Two proposed lower bounds for LiH³⁺ at R = 0.37

In atomic units and in the continuum, h = −∇²/2 − 3/r₁ − 1/r₂, with the centres fixed 0.37 apart. E is its lowest level.
Test these claims.
(a) The 1s orbital of the first centre is that atom's exact ground state, so perturbing it to first order gives E ≥ −9/2 − 1·(1 − 2.11·e^(−2.22))/0.37.
(b) Each centre binds the electron by at most its own 1s energy, so E ≥ −9/2 − 1/2.

Final and intermediate bounds are rounded outwards (lower ones down, upper ones up) unless marked otherwise, with their coefficients and those of P rounded in the safe direction. The gap comes from the printed bounds.

1. A bound that holds. Put ξ = (r₁ + r₂)/0.37, η = (r₂ − r₁)/0.37, x = (1 − η)/2 and ψ = (ξ + c)^σ·e^(βη − pξ)P(x), with σ = 1.48/(2p) − 1. Then hψ/ψ + 2p²/0.37² = (GP/P − f)/(2r₁r₂), where y = 1/(ξ + c),
f = σ[2pc + σ + 1 − 2(p(c² − 1) + cσ)y + (σ − 1)(c² − 1)y²] and GP = x(1 − x)(4(p² − β²)P + 4βP′ − P″) + (1 − 2x)((2β − 0.74)P − P′).
By Barta's inequality, P > 0 and GP ≥ P·max f prove that h is at least −2p²/R², with R the distance between the centres. P comes from the power series, and a polynomial is nonnegative on [0, 1] if its coefficients' running sums are.
At p = 0.687, σ = 1.48/1.374 − 1 ≈ 0.077147, and c = 0.96 gives f ≤ 0.1849 − 0.0031y + 0.0056y² ≤ 0.1849 for 0 < y ≤ 1/1.96.
With β = 0.3, P = 1 − 0.325x + 0.218x² has GP − 0.1849P = 0.0001 + 0.0014685x + 0.0349361x² + 0.367476668x³ − 0.333076968x⁴, with running sums 0.0001, 0.0015685, 0.0365046, 0.403981268, 0.0709043.
So E ≥ −2·0.687²/0.37² ≥ −6.896.

2. A trial state. Take e^(−0.66ξ)Y with Y = 1 + 0.4η + 0.1η². The volume element is (ξ² − η²)dξ dη. So for charges Z₁ and Z₂ and a decay rate w in ξ, ⟨h⟩ = 2⟨w²(ξ² − 1) + (1 − η²)Y′²/Y² − R(Z₁ + Z₂)ξ − R(Z₁ − Z₂)η⟩/(R²⟨ξ² − η²⟩), with separate averages over ξ and η. The weight e^(−1.32ξ) on ξ > 1 gives ⟨ξ⟩ = 58/33 and ⟨ξ²⟩ = 3989/1089. Also
Y² = 1 + 0.8η + 0.36η² + 0.08η³ + 0.01η⁴ and (1 − η²)Y′² = 0.16 + 0.16η − 0.12η² − 0.16η³ − 0.04η⁴.
The weight Y² has mean 1.122 on |η| < 1, and gives ⟨η⟩ = 424/1683, ⟨η²⟩ = 4271/11781 and ⟨(1 − η²)Y′²/Y²⟩ = 56/561. So
⟨h⟩ ≈ 2(0.66²·2.663 + 0.099822 − 1.48·1.7576 − 0.74·0.25193)/(0.37²(3.6630 − 0.36253)), and ⟨h⟩ ≤ −6.762.

3. The claims.
(a) comes to −6.584 (rounded down), and is false: the trial state lies at least 0.178 below it. E is concave in the second charge, so its tangent is an upper bound.
(b) comes to −5, and is false: the trial state lies at least 1.762 below it. Each 1s energy uses the whole kinetic energy, and h has it only once.

Result: −6.896 ≤ E ≤ −6.762. The gap is 2.0% of the trial state's total binding, 6.762.